Bounds on the spin states of a linear bridge between formally t₂g³ and t₂g⁴ ions

The cluster has eight orbitals and 11 electrons, with model parameters in eV:
- ion A: orbitals xz, yz and xy at ε = −12, with xy raised by 0.5; U = 6, J = 1
- ligand L: orbitals x and y at ε = −6; U = 4, J = 1.2
- ion B: orbitals xz, yz and xy at ε = −14, with xz raised by 0.5; U = 6, J = 1
Each atom has Σ εᵢnᵢ + U Σ nᵢ↑nᵢ↓, plus Kanamori's (U − 5J/2)nᵢnⱼ − 2J Sᵢ·Sⱼ + J(c†ᵢ↑c†ᵢ↓cⱼ↓cⱼ↑ + h.c.) for each pair of its orbitals. The hopping −t Σσ (c†ᵢσ cⱼσ + h.c.) has t = 0.5 for A(xz)–L(x), A(yz)–L(y), B(xz)–L(x) and B(yz)–L(y).

E(S) is this finite model's lowest energy with total spin S, measured from −71 eV, the rounded minimum without hopping. Which spin is lowest, and how much of the Hilbert space does a proof need?

Bounds are rounded outwards (lower ones down, upper ones up, after a tiny safety margin that can shift even round values). Unless stated otherwise, differences and percentages come from the printed numbers.

Write n(s) for an atom with n electrons and spin s. The atomic multiplets used below are
- A: 3(3/2) at −26.5; 3(1/2) at −23.5; 4(1) at −24.5; 5(1/2) at −19.5
- L: 2(1) at −11.6; 2(0) at −9.2; 3(1/2) at −12; 4(0) at −12
- B: 3(1/2) at −29.618 and −29.5; 4(1) at −32.5; 4(0) at −30.5; 5(1/2) at −29.5 and −29

Sort the states of spin S into classes by the multiplet on each atom. If a state's parts have lengths xₖ, then ⟨H⟩ ≥ Σ fₖxₖ² − 2Σ τₖₗxₖxₗ, where fₖ is class k's atomic energy and τₖₗ, for l < k, is the norm of the hopping between two classes. So this comparison matrix's lowest eigenvalue bounds E(S) from below. H also conserves the parity of the electron count in each of {A(xz), L(x), B(xz)}, {A(yz), L(y), B(yz)}, A(xy) and B(xy), so each parity sector can have its own matrix, and E(S) is at least the least of their bounds. Numerically a lowest state lies in (even, even, odd, even) for S = 1/2, 3/2 and 5/2. There the matrix has 80 classes for S = 1/2, 43 classes for S = 3/2 and eight classes for S = 5/2, of which the table lists the main ones.

class | A L B | f | τ to earlier rows, S = 1/2 | τ to earlier rows, S = 3/2 | τ to earlier rows, S = 5/2 | x² at the bound, S = 1/2 | true weight
1 | 3(3/2) 4(0) 4(1) | 0 | – | – | – | 0.818 | 0.862
2 | 3(3/2) 4(0) 4(0) | 2 | no such state | – | no such state | – | –
3 | 4(1) 3(1/2) 4(1) | 2 | 0.707 to 1 | 0.707 to 1 | 0.707 to 1 | 0.125 | 0.094
4 | 3(1/2) 4(0) 4(1) | 3 | 0.612 to 3 | 0.612 to 3 | no such state | 0.005 | <10⁻⁵
5 | 3(3/2) 3(1/2) 5(1/2) | 3 | 0.500 to 1 | 0.500 to 1, 0.500 to 2 | 0.500 to 1 | 0.022 | 0.022
6 | 3(3/2) 3(1/2) 5(1/2) | 3.5 | 0.500 to 1 | 0.500 to 1, 0.500 to 2 | 0.500 to 1 | 0.016 | 0.017
7 | 4(1) 3(1/2) 4(0) | 4 | – | 0.707 to 2 | no such state | 0.0005 | 0.00004
8 | 4(1) 4(0) 3(1/2) | 4.882 | 0.521 to 3, 0.301 to 7 | 0.521 to 3, 0.301 to 7 | no such state | 0.002 | 0.0005
9 | 4(1) 4(0) 3(1/2) | 5 | 0.433 to 3, 0.250 to 7 | 0.433 to 3, 0.250 to 7 | no such state | 0.0009 | 0.0003
10 | 4(1) 2(1) 5(1/2) | 5.4 | 0.500 to 3, 0.289 to 5, 0.433 to 7 | 0.500 to 3, 0.500 to 5, 0.433 to 7 | 0.500 to 3, 0.500 to 5 | 0.002 | 0.0004
11 | 4(1) 2(1) 5(1/2) | 5.9 | 0.500 to 3, 0.289 to 6, 0.433 to 7 | 0.500 to 3, 0.500 to 6, 0.433 to 7 | 0.500 to 3, 0.500 to 6 | 0.002 | 0.0003
12 | 5(1/2) 2(1) 4(1) | 7.4 | 0.707 to 3 | 0.707 to 3 | 0.707 to 3 | 0.001 | 0.0008
13 | 4(1) 2(0) 5(1/2) | 7.8 | 0.433 to 3, 0.577 to 5, 0.250 to 7 | 0.433 to 3, 0.577 to 5, 0.250 to 7 | no such state | 0.001 | 0.0007
14 | 4(1) 2(0) 5(1/2) | 8.3 | 0.433 to 3, 0.577 to 6, 0.250 to 7 | 0.433 to 3, 0.577 to 6, 0.250 to 7 | no such state | 0.0008 | 0.0006
the rest | … | … | … | … | … | 0.004 | 0.001

With their entries unrounded, the whole matrices' lowest eigenvalues are at least −0.4283, −0.4451 and −0.3745. Next, keep all states below a cut in f. Alone they give an upper bound. Keeping their coupling to the rest, whose own block is replaced by floors from its comparison matrix, gives a lower bound. For S = 1/2 the cuts keep 3, 42, 204, 533 and 827 of 1008 states. The last row is a verified diagonalization, and the others took 8.7 s in all.

method | E(1/2) | E(3/2) | E(5/2)
classes by charge alone | ≥ −0.5846 | ≥ −0.5707 | ≥ −0.4055
classes by multiplet | ≥ −0.4826 | ≥ −0.5199 | ≥ −0.3946
classes by multiplet and parity | ≥ −0.4283 | ≥ −0.4451 | ≥ −0.3745
cut at 1 eV | [−0.429, 0.001] | [−0.446, 0.001] | [−0.375, 0.001]
cut at 3 eV | [−0.429, −0.225] | [−0.427, −0.227] | [−0.375, −0.230]
cut at 6 eV | [−0.3982, −0.3584] | [−0.3863, −0.3596] | [−0.3688, −0.3614]
cut at 10 eV | [−0.3838, −0.3784] | [−0.3777, −0.3748] | [−0.3688, −0.3687]
cut at 16 eV | [−0.3830, −0.3825] | [−0.3777, −0.3773] | [−0.3688, −0.3687]
all states | [−0.38293, −0.38292] | [−0.37761, −0.37760] | [−0.36873, −0.36872]

For S = 1/2 the multiplet bound in the sector shown misses the last row's upper end by 0.04538 eV, or 12% of |E(1/2)|, which measures the gain from hopping. Making the true state's couplings between classes all negative accounts for 0.4% of the unrounded slack; that part is interference around loops of classes. The ground state is a doublet, and the quartet is 5.31 to 5.33 meV higher. Given its upper bound, the rows down to the cut at 10 eV already exclude the other spins shown. Comparing the bounds by multiplet and parity with each other would wrongly favour S = 3/2. Successive intervals from S = 1/2 are in the ratio 1 : 1.67, where a Heisenberg coupling gives 1 : 5/3 and pure double exchange gives equal ones.

With every hopping scaled, the bound by multiplet and parity and a numerical eigenvector give these brackets.

factor | E(1/2) | E(3/2) | E(5/2) | width/|E(1/2)|
0.25 | [−0.02538, −0.02519] | [−0.02546, −0.02516] | [−0.02516, −0.02512] | 0.75%
0.5 | [−0.1026, −0.0996] | [−0.1038, −0.0992] | [−0.09904, −0.09856] | 3.0%
1.5 | [−1.039, −0.818] | [−1.091, −0.796] | [−0.782, −0.760] | 27%
2 | [−2.002, −1.378] | [−2.041, −1.323] | [−1.278, −1.234] | 45%